The transverse-field Ising model on a strip of 6 edge-sharing triangles, at Γ = 3

With Pauli matrices on 8 sites, H = C − Γ Σ Xᵢ and C = Σ J ZᵢZⱼ over 13 bonds:
J = 1 on 1–2, 1–3, 2–3, 2–4, 3–4, 3–5, 4–5, 4–6, 5–6, 5–7, 6–7, 6–8, 7–8
Bound the lowest energy E₀.

Bounds are rounded outwards (lower ones down, upper ones up), and the values g(b) are rounded down before they are summed. Errors come from the printed bounds.

C is least, −7, in 2 configurations, such as {2,3,6,7} down, which frustrates 2–3, 4–5, 6–7. So −7 − 8×3 = −31 ≤ E₀ ≤ −24, the energy with every X = 1. Give each site half of its bonds' energy, of size at most ½Σ|J|. Xᵢ anticommutes with that, so E₀ ≥ −2×√(3² + 1²) − 2×√(3² + 1.5²) − 4×√(3² + 2²) ≥ −27.455.

No off-diagonal element is positive, so E₀ ≥ min Hψ/ψ over configurations, for any ψ > 0 (Barta). Take ψ = r^(C/2) with r = 0.866. If flipping site i raises C by 2bᵢ, then Hψ/ψ = Σ g(bᵢ) with g(b) = −b/2 − 3×0.866ᵇ, which is at least −3.688 at b = 4, −3.449 at 3, −3.25 at 2, −3.098 at 1, −3 at 0, −2.965 at −1, −3.001 at −2, −3.12 at −3, −3.334 at −4. The worst configuration at each value of C:
C | configurations | down spins of the worst | Hψ/ψ
−7 | 2 | {2,3,6,7} | 6g(2) + 2g(1) ≥ −25.696
−5 | 26 | {2,3,6} | g(4) + 3g(2) + g(1) + 2g(0) + g(−1) ≥ −25.501
−3 | 56 | {3,6} | 2g(4) + 4g(0) + 2g(−1) ≥ −25.306
−1 | 58 | {2,5} | g(4) + g(3) + 3g(0) + g(−1) + 2g(−2) ≥ −25.104
1 | 50 | {1,4} | g(4) + g(2) + g(1) + g(0) + 3g(−2) + g(−3) ≥ −25.159
3 | 30 | {2,3} | 2g(2) + g(1) + g(0) + 2g(−2) + g(−3) + g(−4) ≥ −25.054
5 | 14 | {3} | g(4) + g(0) + g(−1) + 3g(−2) + g(−3) + g(−4) ≥ −25.11
7 | 14 | {2} | g(3) + g(0) + 3g(−2) + g(−3) + 2g(−4) ≥ −25.24
9 | 4 | {1} | g(2) + g(−1) + 2g(−2) + g(−3) + 3g(−4) ≥ −25.339
13 | 2 | {} | 2g(−2) + 2g(−3) + 4g(−4) ≥ −25.578
So Barta's bound is E₀ ≥ −25.696.

The eigenvector certifies −24.89866 ≤ E₀ ≤ −24.89865. It has mean X ≈ 0.97, and weight ≈ 0.022 on the 2 minima of C. Optimized Barta and Rayleigh bounds, with sizes counted after symmetry, and errors from that upper end relative to the 0.89865 that it gains below −24:
  log ψ ∝ C (1 parameter): −25.672 (86%) and −24.8897 (1.0%)
  a weight per bond (7 parameters): −25.429 (59%) and −24.8915 (0.80%)
  + ZᵢZⱼ at distance 2 (12 parameters): −24.981 (9.2%) and −24.89842 (0.026%)
  + all ZᵢZⱼ (16 parameters): −24.950 (5.7%) and −24.89858 (<0.01%)
  + any function of each bᵢ (21 parameters): −24.9082 (1.1%) and −24.89865 (<0.01%)
Minimizing ⟨H⟩ subject only to ⟨O†O⟩ ≥ 0 needs no enumeration. It gives −24.920 (2.4%; 52 moments) with O spanned by 1 and single Paulis, −24.920 (2.4%; 114 moments) with bond ZZ too and −24.89874 (0.010%; 687 moments, 0.2 s) with all bond strings.

The two simple lower bounds at other fields, each retuned, with wC shared out among the sites and the rest bounded by C's minimum:
Γ | w | anticommutation ≥ | r | Barta ≥ | E₀ ≤
0.25 | 0.1 | −8.71 | 0.51 | −7.65 | −7.15
1 | 0.4 | −13.81 | 0.717 | −11.52 | −10.16
10 | 1 | −81.12 | 0.9532 | −80.58 | −80.30